Ising model on the square lattice, with J₁, J₂, J₃, J₄, J₆ and J₇

The infinite square lattice consists of the integer points (x, y), with metric R² = x² + y². Each site has a spin σ = ±1, and H = Σ J σᵢσⱼ, counting each pair once, with couplings labelled by symmetry class.

class | R² | example | pairs per site
1 | 1 | (0,0) to (1,0) | 2
2 | 2 | (0,0) to (1,1) | 2
3 | 4 | (0,0) to (2,0) | 2
4 | 5 | (0,0) to (2,1) | 4
6 | 9 | (0,0) to (3,0) | 2
7 | 10 | (0,0) to (3,1) | 4

Bound the ground-state energy per site, E₀, for (J₁, J₂, J₃, J₄, J₆, J₇) = (3, −1, 1, 1, −1, 1), (6, 2, 1, −1, −1, −1), (−3, 2, 1, 1, 1, −1) and (5, 1, 3, −4, 1, −3).

With spatial averages C = ⟨σᵢσⱼ⟩, the energy per site is E = 2J₁C₁ + 2J₂C₂ + 2J₃C₃ + 4J₄C₄ + 2J₆C₆ + 4J₇C₇. An inequality that holds in every state of a small cluster can be averaged over all the cluster's symmetry images. That makes it a linear constraint on these moments in any configuration, periodic or not. Below, a, b, c, … are the values on a cluster's sites, in order, and brackets give the classes of their pairs. Each step adds a constraint that the last optimum violates, and minimizes E again. The steps were picked from a wider search, with the final certificate known.

For (3, −1, 1, 1, −1, 1), E = 6C₁ − 2C₂ + 2C₃ + 4C₄ − 2C₆ + 4C₇. Term by term, E ≥ −20 at the moments (C₁, C₂, C₃, C₄, C₆, C₇) = (−1, 1, −1, −1, 1, −1).
On the triangle a (0,0), b (1,0), c (3,1) [ab in class 1; bc in 4; ac in 7], ⟨(a+b+c)²⟩ = 3 + 2C₁ + 2C₄ + 2C₇ ≥ 1, as the sum is odd, so L₁ = 1 + C₁ + C₄ + C₇ ≥ 0. It was −2 at the last optimum; now linear programming gives E ≥ −12 at (−1, 1, −1, −1, 1, 1).
On the straight row a (0,0), b (1,0), c (2,0) [ab, bc in 1; ac in 3], (a+b+c)² ≥ 1 gives L₂ = 1 + 2C₁ + C₃ ≥ 0. It was −2; now E ≥ −10 at (0, 1, −1, −1, 1, 0).
On (0,0), (3,0), (1,1) [ac in 2; bc in 4; ab in 6], (b+c−a)² ≥ 1 gives L₃ = 1 − C₂ + C₄ − C₆ ≥ 0. It was −2; now E ≥ −8 at (−1, 1, 1, 1, 1, −1).
On (0,0), (1,0), (2,1) [ab in 1; bc in 2; ac in 4], (a+b−c)² ≥ 1 gives L₄ = 1 + C₁ − C₂ − C₄ ≥ 0. It was −2, but (−1/3, 1/3, −1/3, 1/3, 1, −1) still reaches −8.
On (0,0), (3,1), (0,2) [ac in 3; ab, bc in 7], (a+b+c)² ≥ 1 gives L₅ = 1 + C₃ + 2C₇ ≥ 0. It was −4/3; now E ≥ −36/5 at (−3/5, 1/5, 1/5, 1/5, 1, −3/5).
On (0,0), (1,0), (3,0) [ab in 1; bc in 3; ac in 6], (a+b−c)² ≥ 1 gives L₆ = 1 + C₁ − C₃ − C₆ ≥ 0. It was −4/5; now E ≥ −7 at (−1/2, 1/2, 0, 0, 1/2, −1/2).
The certificate is E + 7 = (5/2)L₁ + (3/2)L₂ + (7/4)L₃ + (1/4)L₄ + (3/4)L₅ + (1/4)L₆, in which no term is negative. From above, a search of periodic cells suggests σ = −1 only where x − y ≡ 0, 1, 3, 6 mod 8 (8-site cell). Per cell 12 of 16, 4 of 16, 8 of 16, 16 of 32, 4 of 16 and 24 of 32 pairs are antiparallel, which matches the optimum, so E₀ = −7.
Relative to the ordering energy (a uniformly random configuration’s energy minus this one’s), 7, the gap went 186%, 71%, 43%, 14%, 14%, 2.9%, 0, and dropping one constraint reopens it to 71% (L₁), 43% (L₂), 43% (L₃), 2.9% (L₄), 14% (L₅) or 2.9% (L₆). For general couplings the multipliers are (J₁ − J₂ − 2J₃ + 4J₄ + 3J₆ + 2J₇)/2 on L₁, (J₁ + J₂ + 2J₃ − J₆ − 2J₇)/2 on L₂, (2J₃ + 4J₄ − J₁ − 3J₂ − 3J₆ − 2J₇)/4 on L₃, (J₁ − 5J₂ − 2J₃ − 4J₄ + 3J₆ + 2J₇)/4 on L₄, (J₂ + 2J₃ + 6J₇ − J₁ − 4J₄ − 3J₆)/4 on L₅ and (J₁ + 3J₂ − 2J₃ − 4J₄ − 5J₆ + 2J₇)/4 on L₆. Varying J₇ alone, the proof holds for 1/2 ≤ J₇ ≤ 5/2. Below 1/2 the structure is beaten by σ = −1 only where x + y ≡ 0 mod 2 (2-site √2×√2 cell), with moments (−1, 1, 1, −1, −1, 1).

For (6, 2, 1, −1, −1, −1), E = 12C₁ + 4C₂ + 2C₃ − 4C₄ − 2C₆ − 4C₇. With L₁ to L₆, E ≥ −20 at (−1, −1, 1, 1, −1, 1).
On (0,0), (1,0), (0,1) [ab, ac in 1; bc in 2], (a+b+c)² ≥ 1 gives L₇ = 1 + 2C₁ + C₂ ≥ 0. It was −2; now E ≥ −16 at (−1/3, −1/3, −1/3, 1, 1, 1).
On the sites of L₁, (a+b−c)² ≥ 1 gives L₈ = 1 + C₁ − C₄ − C₇ ≥ 0. It was −4/3; now E ≥ −12 at (0, −1, −1, 1, 1, 0).
On (0,0), (2,0), (1,2) [ab in 3; ac, bc in 4], (a+b−c)² ≥ 1 gives L₉ = 1 + C₃ − 2C₄ ≥ 0. It was −2, but (0, −1, −1, 0, 1, 1) still reaches −12.
On (0,0), (3,0), (0,1) [ac in 1; ab in 6; bc in 7], (a−b+c)² ≥ 1 gives L₁₀ = 1 + C₁ − C₆ − C₇ ≥ 0. It was −1; now E ≥ −10 at (0, −1, −1, 0, 0, 1).
On the sites of L₅, (a−b+c)² ≥ 1 gives L₁₁ = 1 + C₃ − 2C₇ ≥ 0. It was −2; now E ≥ −28/3 at (−1/3, −1/3, −1/3, 1/3, 1/3, 1/3).
On a (0,−1), b (0,0), c (2,0), d (3,0), e (0,1) [ab, be, cd in 1; ae, bc in 3; ac, ce in 4; bd in 6; ad, de in 7], ⟨(a+b−c−d+e)²⟩ = 5 + 6C₁ − 4C₄ − 2C₆ − 4C₇ ≥ 1, so L₁₂ = 2 + 3C₁ − 2C₄ − C₆ − 2C₇ ≥ 0. It was −2/3; now E ≥ −44/5 at (−1/5, −3/5, −3/5, 1/5, 3/5, 1/5).
On the centred square a (0,−1), b (−1,0), c (0,0), d (1,0), e (0,1) [ac, bc, cd, ce in 1; ab, ad, be, de in 2; ae, bd in 3], ⟨(a+b+c+d+e)²⟩ = 5 + 8C₁ + 8C₂ + 4C₃ ≥ 1, so L₁₃ = 1 + 2C₁ + 2C₂ + C₃ ≥ 0. It was −6/5; now E ≥ −7 at (−1/2, 0, 0, 1/2, 1/2, −1/2).
The certificate is E + 7 = (1/2)L₂ + L₇ + 2L₁₂ + (3/2)L₁₃. Take σ = −1 only where 2x + y ≡ 0, 1 mod 4 (4-site cell). Per cell 6 of 8, 4 of 8, 4 of 8, 4 of 16, 6 of 8 and 8 of 16 pairs are antiparallel, and the moments are (−1/2, 0, 0, 1/2, −1/2, 0), so E₀ = −7.
Relative to the ordering energy, 7, the gap went 186%, 129%, 71%, 71%, 43%, 33%, 26%, 0, and dropping one constraint reopens it to 8.6% (L₂), 14% (L₇), 29% (L₁₂) or 26% (L₁₃). The simpler choice of σ = +1 only where x − y ≡ 0 mod 3 (3-site cell) has moments (−1/3, 1/3, −1/3, 1/3, 1, −1/3), so the certificate's nonzero terms are L₇ = 2/3 and L₁₃ = 2/3, and it lies 2/3 + (3/2)·(2/3) = 5/3 above the lower bound.

For (−3, 2, 1, 1, 1, −1), E = −6C₁ + 4C₂ + 2C₃ + 4C₄ + 2C₆ − 4C₇. With L₁ to L₁₃, E ≥ −18 at (1, −1, −1, −1, −1, 0).
On the sites of L₁, (b+c−a)² ≥ 1 gives L₁₄ = 1 − C₁ + C₄ − C₇ ≥ 0. It was −1; now E ≥ −14 at (1, −1, −1, 0, −1, 0).
On the sites of L₂, (a−b+c)² ≥ 1 gives L₁₅ = 1 − 2C₁ + C₃ ≥ 0. It was −2; now E ≥ −11 at (1/2, −1, 0, −1, −1, −1/2).
On the sites of L₃, (a+b+c)² ≥ 1 gives L₁₆ = 1 + C₂ + C₄ + C₆ ≥ 0. It was −2; now E ≥ −10 at (1, −1, 1, 1, −1, 1).
On the sites of L₇, (b+c−a)² ≥ 1 gives L₁₇ = 1 − 2C₁ + C₂ ≥ 0. It was −2; now E ≥ −15/2 at (1/4, −1/2, −1/2, −1/2, 0, 1/4).
On the sites of L₉, (a+b+c)² ≥ 1 gives L₁₈ = 1 + C₃ + 2C₄ ≥ 0. It was −1/2; now E ≥ −22/3 at (1/3, −1/3, −1/3, −1/3, −1/3, 1/3).
On the sites of L₁₃, ⟨(a+b−c+d+e)²⟩ = 5 − 8C₁ + 8C₂ + 4C₃ ≥ 1, so L₁₉ = 1 − 2C₁ + 2C₂ + C₃ ≥ 0. It was −2/3; now E ≥ −7 at (1/2, 0, 0, 0, −1, 1/2).
On the sites of L₁₂, ⟨(a−b+c−d+e)²⟩ = 5 − 6C₁ + 4C₄ + 2C₆ − 4C₇ ≥ 1, so L₂₀ = 2 − 3C₁ + 2C₄ + C₆ − 2C₇ ≥ 0. It was −3/2; now E ≥ −6 at (0, −1, 1, 0, 0, 1).
On a (0,0), b (1,0), c (0,1), d (3,1), e (2,2) [ab, ac in 1; bc, de in 2; bd, be, ce in 4; ae in a further class 5, with R² = 8; cd in 6; ad in 7], ⟨(b+c+d+e−a)²⟩ = 5 − 4C₁ + 4C₂ + 6C₄ + 2C₆ − 2C₇ − 2C₅ ≥ 1, so 2 − 2C₁ + 2C₂ + 3C₄ + C₆ − C₇ − C₅ ≥ 0. On a (0,0), b (1,0), c (0,1), d (3,1), e (1,3) [ab, ac in 1; bc in 2; bd, ce in 4; de in 5; be, cd in 6; ad, ae in 7], ⟨(b+c+d+e−a)²⟩ = 5 − 4C₁ + 2C₂ + 4C₄ + 4C₆ − 4C₇ + 2C₅ ≥ 1, so 2 − 2C₁ + C₂ + 2C₄ + 2C₆ − 2C₇ + C₅ ≥ 0. Adding these two cancels C₅ and leaves L₂₁ = 4 − 4C₁ + 3C₂ + 5C₄ + 3C₆ − 3C₇ ≥ 0. It was −2; now E ≥ −26/5 at (1/5, −1/5, −1/5, −2/5, 1/5, 2/5).
The certificate is E + 26/5 = (2/3)L₁₁ + (4/15)L₁₄ + (2/15)L₁₈ + (6/5)L₁₉ + (2/5)L₂₀ + (8/15)L₂₁. Take σ = −1 only where 3x − y ≡ 0, 1, 2, 3, 4 mod 10 (10-site √10×√10 cell). Per cell 8 of 20, 12 of 20, 12 of 20, 28 of 40, 8 of 20 and 12 of 40 pairs are antiparallel, which matches the optimum, so E₀ = −26/5.
Relative to the ordering energy, 26/5, the gap went 246%, 169%, 112%, 92%, 44%, 41%, 35%, 15%, 0, and dropping one constraint reopens it to 15% (L₁₁), 1.2% (L₁₄), 2.6% (L₁₈), 19% (L₁₉), 2.6% (L₂₀) or 15% (L₂₁). As C₄ = −2/5 − (1/6)L₁₁ + (8/15)L₁₄ + (4/15)L₁₈ − (1/10)L₁₉ − (1/5)L₂₀ + (1/15)L₂₁, any configuration within ε of E₀ has −2/5 − (1/2)ε ≤ C₄ ≤ −2/5 + 2ε.

For (5, 1, 3, −4, 1, −3), E = 10C₁ + 2C₂ + 6C₃ − 16C₄ + 2C₆ − 12C₇. With L₁ to L₂₁, E ≥ −17 at (0, −1/2, 0, 1/2, −1, 1/2).
On (0,0), (2,1), (1,2) [bc in 2; ab, ac in 4], (b+c−a)² ≥ 1 gives L₂₂ = 1 + C₂ − 2C₄ ≥ 0. It was −1/2; now E ≥ −84/5 at (−1/5, −1/5, −1/5, 2/5, −1, 2/5).
On the sites of L₆, (a+b+c)² ≥ 1 gives L₂₃ = 1 + C₁ + C₃ + C₆ ≥ 0. It was −2/5; now E ≥ −16 at (−1/5, −1/5, −1/5, 2/5, −3/5, 2/5).
On the sites of L₁₂, ⟨(b+c+d−a−e)²⟩ = 5 − 2C₁ + 4C₃ − 4C₄ + 2C₆ − 4C₇ ≥ 1, so L₂₄ = 2 − C₁ + 2C₃ − 2C₄ + C₆ − 2C₇ ≥ 0. It was −2/5; now E ≥ −108/7 at (−2/7, −1/7, −1/7, 3/7, −4/7, 2/7).
On a (0,−1), b (−1,0), c (0,0), d (1,0), e (2,0), f (3,0), g (0,1), add these lines, whose means follow the arrows:
  2ef + bc + cd + de → 5C₁
  ab + bg → 2C₂
  ag + bd + ce + df → 4C₃
  −(ae + eg) → −2C₄
  cf → C₆
  −(af + fg) → −2C₇
Over 2⁷ states the least sum is −4, so L₂₅ = 4 + 5C₁ + 2C₂ + 4C₃ − 2C₄ + C₆ − 2C₇ ≥ 0. It was −2/7; now E ≥ −168/11 at (−3/11, −1/11, −1/11, 5/11, −7/11, 3/11).
On a (1,−1), b (0,0), c (1,0), d (2,0), e (−1,1), f (0,1), g (2,1), k (0,2), l (1,2), add:
  ac + ef − (dg + kl) → 0, in class 1
  bd + bk + cl + fg → 4C₃
  −(af + ag + bg + bl + ce + ck + df + dl + el + gk) → −10C₄
  al + eg → 2C₆
  −(ak + de) → −2C₇
  dk − ae → 0, in class 5
Over 2⁹ states the least sum is −6, so L₂₆ = 3 + 2C₃ − 5C₄ + C₆ − C₇ ≥ 0. It was −4/11; now E ≥ −76/5 at (−1/5, −1/5, −1/5, 2/5, −1/5, 2/5).
The certificate is E + 76/5 = (43/5)L₈ + (4/5)L₉ + (4/5)L₁₃ + (6/5)L₂₄ + (1/5)L₂₅ + (3/5)L₂₆. Take σ = −1 only where 2x − y ≡ 0, 1 mod 5 (5-site √5×√5 cell). Per cell 6 of 10, 6 of 10, 6 of 10, 6 of 20, 6 of 10 and 6 of 20 pairs are antiparallel, which matches the optimum, so E₀ = −76/5.
Relative to the ordering energy, 76/5, the gap went 12%, 11%, 5.3%, 1.5%, 0.48%, 0, and dropping one constraint reopens it to 14% (L₈), 0.88% (L₂₄), 0.88% (L₂₅) or 0.48% (L₂₆). Dropping just L₉ or L₁₃ costs nothing. For general couplings the multipliers are (J₁ + J₂ − 4J₃ − 4J₄ − 9J₆ − 14J₇)/5 on L₈, (8J₃ − 2J₁ − 2J₂ − 2J₄ − 22J₆ − 2J₇)/5 on L₉, (8J₂ − 2J₁ − 2J₃ − 2J₄ − 2J₆ − 2J₇)/5 on L₁₃, (2J₂ + 2J₃ + 2J₄ − 3J₁ − 3J₆ − 8J₇)/5 on L₂₄, (2J₁ − 3J₂ + 2J₃ + 2J₄ + 2J₆ + 2J₇)/5 on L₂₅ and (J₁ + J₂ − 4J₃ − 4J₄ + 11J₆ + 6J₇)/5 on L₂₆. Varying J₃ alone, the proof holds for 5/2 ≤ J₃ ≤ 15/4.

The searches whose results were kept took 0.4 s, with candidate clusters and inequalities already listed.